Relaxation rate of a kinetically constrained spin chain

In equilibrium the sites of an infinite chain independently hold 0 or 1, with probabilities 1/4 and 3/4. Site i is redrawn at rate 1 in the surroundings ·01 and at rate 3 in the surroundings ·00, ·11 (the dot is site i), and is frozen otherwise. Bound the generator's gap Δ.

All bounds are rounded outwards (lower ones down, upper ones up). The percentage width comes from the printed bounds, as does the percentage after “at least”, which is rounded down.

Minus the generator is H = Σhᵢ, where hᵢ = g(1 − average over site i), and the rate g depends on the context, which is written with a dot for that site. A site with 11 on its right is always mobile, so that string can spread to free any site, and only constants are invariant.

On 2 free sites (in parentheses) between fixed ones, the nonzero blocks of H are
(00,01,10,11)00: [[18,−9,−9,0], [−3,3,0,0], [−3,0,12,−9], [0,0,−3,3]]/4, characteristic polynomial x(x − 3)(4x² − 24x + 9), eigenvalues 0, (6 − 3√3)/2, 3, (6 + 3√3)/2
(00,01,10,11)01: [[12,−3,−9,0], [−1,1,0,0], [−3,0,6,−3], [0,0,−1,1]]/4, characteristic polynomial x(x − 1)(4x² − 16x + 3), eigenvalues 0, (4 − √13)/2, 1, (4 + √13)/2
(00,10)10: [[3,−3], [−1,1]]/4, eigenvalues 0, 1
(00,01,10,11)11: [[12,−9,−3,0], [−3,12,0,−9], [−1,0,10,−9], [0,−3,−3,6]]/4, characteristic polynomial x(x − 3)(2x² − 14x + 21), eigenvalues 0, (7 − √7)/2, 3, (7 + √7)/2
(01,11)10: [[9,−9], [−3,3]]/4, eigenvalues 0, 3

On 3 free sites, the slowest blocks of H are
(000,001,010,011,100,101,110,111)00: [[27,−9,−9,0,−9,0,0,0], [−3,6,0,0,0,−3,0,0], [−3,0,12,−9,0,0,0,0], [0,0,−3,12,0,0,0,−9], [−3,0,0,0,21,−9,−9,0], [0,−1,0,0,−3,4,0,0], [0,0,0,0,−3,0,12,−9], [0,0,0,−3,0,0,−3,6]]/4, characteristic polynomial x(x − 3)(4x² − 24x + 9)(64x⁴ − 1024x³ + 5232x² − 10008x + 6291), eigenvalues 0, (6 − 3√3)/2, 1.36, 1.95, 3, …
(000,001,010,011,100,101,110,111)01: [[21,−3,−9,0,−9,0,0,0], [−1,4,0,0,0,−3,0,0], [−3,0,6,−3,0,0,0,0], [0,0,−1,10,0,0,0,−9], [−3,0,0,0,15,−3,−9,0], [0,−1,0,0,−1,2,0,0], [0,0,0,0,−3,0,6,−3], [0,0,0,−3,0,0,−1,4]]/4, characteristic polynomial x(x − 1)(4x² − 16x + 3)(64x⁴ − 768x³ + 2864x² − 3912x + 1755), eigenvalues 0, (4 − √13)/2, 1, 1.01, 1.27, …
(000,010,100,110)10: [[12,−3,−9,0], [−1,1,0,0], [−3,0,6,−3], [0,0,−1,1]]/4, characteristic polynomial x(x − 1)(4x² − 16x + 3), eigenvalues 0, (4 − √13)/2, 1, (4 + √13)/2

A short certificate, checked exactly, is M = 0.33{h₁,h₂} + 0.44{h₂,h₃} + 0.23{h₃,h₄} + 0.52{h₁,h₃} + 0.48{h₂,h₄} + {h₁,h₄} + ΣᵢΣ_P aᵢ(P) g(P) Pᵢ ≥ 0, where h = Σg(P) P, with one projector P for each context:
context | g | a₁, a₂, a₃, a₄ | g − Σa
·00 | 3 | 0.55, 0.93, 0.8, 0.46 | 0.26
·01 | 1 | −0.12, 0.22, 0.48, 0.16 | 0.26
·11 | 3 | 0.85, 0.82, 0.54, 0.53 | 0.26
The anticommutators have total weight 1 at each distance up to 3, as in H², and farther terms commute and have products ≥ 0. So the translates of M add up to at most H² − 0.26H, and Δ ≥ 0.26.

Upper bounds. A test function Σₓe^(ikx)uₓ gives Δ ≤ f/S, its Dirichlet form over its variance, per site. Below, [w] is 1 where the string w occurs and 0 elsewhere. For u = [010] at k = π, f sums probability × rate × |change|² over one direction of each move that contributes: 0(1→0)00 3/256 × 3/4 × 1; 0(1→0)01 9/256 × 1/4 × 1; 01(1→0)00 9/1024 × 3/4 × 1; 01(1→0)01 27/1024 × 1/4 × 1; 01(1→0)11 81/1024 × 3/4 × 1. S is the Fourier sum of the covariances at all distances, and both come from unrounded values. The best few distinct bounds from each length of string, with k the best multiple of π/2 or π/3 for each u:
u | mean | covariance at distance 0, 1, … | k | S | f | Δ ≤
[0] | 1/4 | 3/16 | 0 | 3/16 | 99/256 | 33/16
[10] | 3/16 | 39/256, −9/256 | π | 57/256 | 477/1024 | 159/76
[11] | 9/16 | 63/256, 27/256 | 0 | 117/256 | 1107/1024 | 123/52
[010] | 3/64 | 183/4096, −9/4096, 27/4096 | π | 255/4096 | 369/4096 | 123/85
[110] | 9/64 | 495/4096, −81/4096, −81/4096 | π/2 | 657/4096 | 1107/4096 | 123/73
[1010] | 9/256 | 0.0339, −81/65536, 351/65536, −81/65536 | π | 3249/65536 | 2691/32768 | 598/361
[01010] | 9/1024 | 0.00871, −0.0000772, 0.00157, −0.0000772, … | π | 0.0126 | 0.0199 | 1.58
[101010] | 27/4096 | 0.00655, −0.0000435, 0.00119, −0.0000435, … | π | 0.00957 | 0.0174 | 1.82
Optimizing u on 2, 3, 7, 9 sites (2, 4, 64, 256 parameters, 0.4 s) gives Δ ≤ 2.01, 1.37, 1.13, 1.11.

Lower bounds. Let εₘ be the least nonzero level of m consecutive terms with the worst fixed boundary. Terms more than 2 apart commute, so their products are ≥ 0, and ‖h‖ ≤ 3. Squaring the block and adding its translates, as Knabe did, then gives Δ ≥ (mεₘ − 2² × 3)/(m − 2), which no length below makes positive. More flexibly, a semidefinite program makes Σᵢⱼhᵢhⱼ/(m − |i − j|) − γΣhᵢ/m + Y⊗1 − 1⊗Y ≥ 0 on the block, where Y acts on the excited states of m − 1 terms, within each class of strings that they connect. Over all translates Y cancels and only distant products are missing, so H² ≥ γH and Δ ≥ γ.
m | largest matrix | εₘ ≥ | that boundary | unknowns in Y | γ | seconds
3 | 8 | 0.1972 | …01 | 20 | 0.260 | 0.03
4 | 16 | 0.1972 | …01 | 96 | 0.499 | 0.05
5 | 32 | 0.1972 | …01 | 416 | 0.717 | 0.2
6 | 64 | 0.1972 | …01 | 1728 | 0.817 | 2
7 | 128 | 0.1972 | …01 | 7040 | 0.995 | 57
8 | 256 | 0.1972 | …01 | – | not run | 0.1

What mattered at m = 6. Each version of that inequality is limited by a worst block state (uncertified), whose products at distance 0, 1, … add up to about the best γ, in units of its energy. With Y = 0 it has ≈0, ≈0, ≈0, ≈0, 50, 50% of its energy on successive terms, whereas Y forces equal shares.
version | % of its energy in the leading contexts | products by distance | γ
Y = 0 | ·00: 100 | 3.000, −3.118, ≈0, ≈0, ≈0, ≈0 | none
no products beyond distance 2 | ·01: 57, ·00: 30, ·11: 13 | 1.860, −1.004, −0.485 | 0.369
full | ·01: 61, ·00: 28, ·11: 11 | 1.774, −0.999, −0.326, 0.138, 0.163, 0.068 | 0.817

So 0.995 ≤ Δ ≤ 1.11, a width of 10% of the upper bound. The level ε₈ ≤ 0.1973, with ≈0, ≈0, ≈0, ≈0, ≈0, 11, 50, 39% of its energy on successive terms (averaged over its degenerate states), lies at least 80% below Δ: the ends put it inside the bulk gap.